A wire network of eight cells at flux 1/3 per square

· 1 1 ·
2 2 3 4
5 6 7 8

Equal digits mark the unit squares of one cell, and thin wires follow the cells' outlines. With f = 1/3 flux quanta per square, bound the lowest eigenvalue λ of (−i d/ds − a)², where a is the vector potential along a wire and junctions are Kirchhoff. In a superconductor, λ sets the Little–Parks shift of Tc.

Bounds are rounded outwards (lower ones down, upper ones up). Percentages come from the printed bounds.

From the picture's lower left corner, the junctions are at A(1, 2), B(2, 2), C(3, 2), D(0, 1), E(1, 1), F(2, 1), G(3, 1), H(4, 1), I(1, 0), J(2, 0), K(3, 0). A ring of length P whose flux is δ from an integer costs at least (2πδ/P)². Share out each wire's kinetic energy among rings:

cells enclosed | wires | P | flux | level | share | share×level ≥
1 | AB AC BC | 6 | 2/3 | π²/81 | 1/2 | 0.0609
2 | AB AD BF DE EF | 6 | 2/3 | π²/81 | 1/2 | 0.0609
5 | DE DI EI | 4 | 1/3 | π²/36 | 1/2 | 0.1370
6 | EF EI FJ IJ | 4 | 1/3 | π²/36 | 1/2 | 0.1370
3, 4 | BC BF CH FG GH | 6 | 2/3 | π²/81 | 1/2 | 0.0609
4, 8 | CG CH GK HK | 6 | 2/3 | π²/81 | 1/2 | 0.0609
7, 8 | FG FJ GH HK JK | 6 | 2/3 | π²/81 | 1/2 | 0.0609
1, 2, 3, 5, 6, 7 | AC AD CG DI GK IJ JK | 12 | 8/3 | π²/324 | 1/2 | 0.0152

No wire's shares may exceed 1 in all, and each wire collects share×level from every ring through it. The phase θ is for later.

wire | cells beside it | ℓ | θ = 2πf∫x dy | share used | cost per probability
AB | 1, 2 | 1 | 0 | 1 | 0.0609 + 0.0609 = 0.1218
AC | 1 | 4 | −4π/3 | 1 | 0.0609 + 0.0152 = 0.0761
AD | 2 | 2 | 0 | 1 | 0.0609 + 0.0152 = 0.0761
BC | 1, 3 | 1 | 0 | 1 | 0.0609 + 0.0609 = 0.1218
BF | 2, 3 | 1 | −4π/3 | 1 | 0.0609 + 0.0609 = 0.1218
CG | 3, 4 | 1 | −2π | 1 | 0.0609 + 0.0152 = 0.0761
CH | 4 | 2 | −8π/3 | 1 | 0.0609 + 0.0609 = 0.1218
DE | 2, 5 | 1 | 0 | 1 | 0.0609 + 0.1370 = 0.1979
DI | 5 | 2 | 0 | 1 | 0.1370 + 0.0152 = 0.1522
EF | 2, 6 | 1 | 0 | 1 | 0.0609 + 0.1370 = 0.1979
EI | 5, 6 | 1 | −2π/3 | 1 | 0.1370 + 0.1370 = 0.2740
FG | 3, 7 | 1 | 0 | 1 | 0.0609 + 0.0609 = 0.1218
FJ | 6, 7 | 1 | −4π/3 | 1 | 0.1370 + 0.0609 = 0.1979
GH | 4, 8 | 1 | 0 | 1 | 0.0609 + 0.0609 = 0.1218
GK | 7, 8 | 1 | −2π | 1 | 0.0609 + 0.0152 = 0.0761
HK | 8 | 2 | −8π/3 | 1 | 0.0609 + 0.0609 = 0.1218
IJ | 6 | 1 | 0 | 1 | 0.1370 + 0.0152 = 0.1522
JK | 7 | 1 | 0 | 1 | 0.0609 + 0.0152 = 0.0761

The cheapest wire bounds the whole, so λ ≥ 0.0761, set by AC, AD, CG, GK and JK. From above, London's trial state has constant modulus. If its phase winds (1, 1, 0, 0, 0, 0, 1, 0) times around the cells, its loop currents 2πj obey Kirchhoff's equations, with lengths as resistances and winding − flux as the source:

6j₁ − j₂ − j₃ = 1 − 2/3
−j₁ + 6j₂ − j₃ − j₅ − j₆ = 1 − 2/3
−j₁ − j₂ + 4j₃ − j₄ − j₇ = −1/3
−j₃ + 4j₄ − j₈ = −1/3
−j₂ + 4j₅ − j₆ = −1/3
−j₂ − j₅ + 4j₆ − j₇ = −1/3
−j₃ − j₆ + 4j₇ − j₈ = 1 − 1/3
−j₄ − j₇ + 4j₈ = −1/3

Thus j ≈ (0.0481, 0.0238, −0.0685, −0.1221, −0.0959, −0.0740, 0.1094, −0.0865), and Σj×(right side) ≈ 0.2459. Times 4π², over the total length 25, this gives λ ≤ 0.3884. The windings (1, 1, 0, 0, 0, 0, 0, 1) give the next-lowest value, 0.4540.

Solving on each wire gives an exact count. The levels below k² number Σ⌊kℓ/π⌋ plus the negative pivots of the Hermitian matrix with diagonal Σ cot kℓ and off-diagonals −Σexp(iθ)/sin kℓ.

Here every kℓ is below π, so only the pivots count.

k | pivots, A to K | count
0.4856 | 2.19, 3.59, 2.60, 1.92, 3.30, 4.56, 3.70, 1.74, 1.03, 0.215, 0.635 | 0
0.4857 | 2.19, 3.59, 2.60, 1.92, 3.29, 4.55, 3.69, 1.73, 1.01, 0.135, −0.425 | 1

The count gives 0.235807 ≤ λ ≤ 0.235905. The rings reach 32% of that upper bound, and London's exceeds it by 65%.

The three methods at this and other fields:

flux f | rings' bound, best shares | λ | London's bound | windings
1/16 | 0.0289 | 0.0467 to 0.0468 | 0.0478 | (0, 0, 0, 0, 0, 0, 0, 0)
1/8 | 0.0756 | 0.149 to 0.150 | 0.190 | (0, 1, 0, 0, 0, 0, 0, 0)
3/16 | 0.101 | 0.222 to 0.223 | 0.258 | (0, 1, 0, 0, 0, 0, 0, 0)
1/4 | 0.148 | 0.255 to 0.256 | 0.364 | (1, 1, 0, 0, 0, 0, 0, 0)
1/3 | 0.0793 | 0.235807 to 0.235905 | 0.389 | (1, 1, 0, 0, 0, 0, 1, 0)
3/8 | 0.0986 | 0.215 to 0.216 | 0.431 | (1, 1, 0, 1, 0, 0, 1, 0)
1/2 | 0.107 | 0.176 to 0.177 | 0.406 | (1, 1, 0, 1, 1, 0, 1, 0)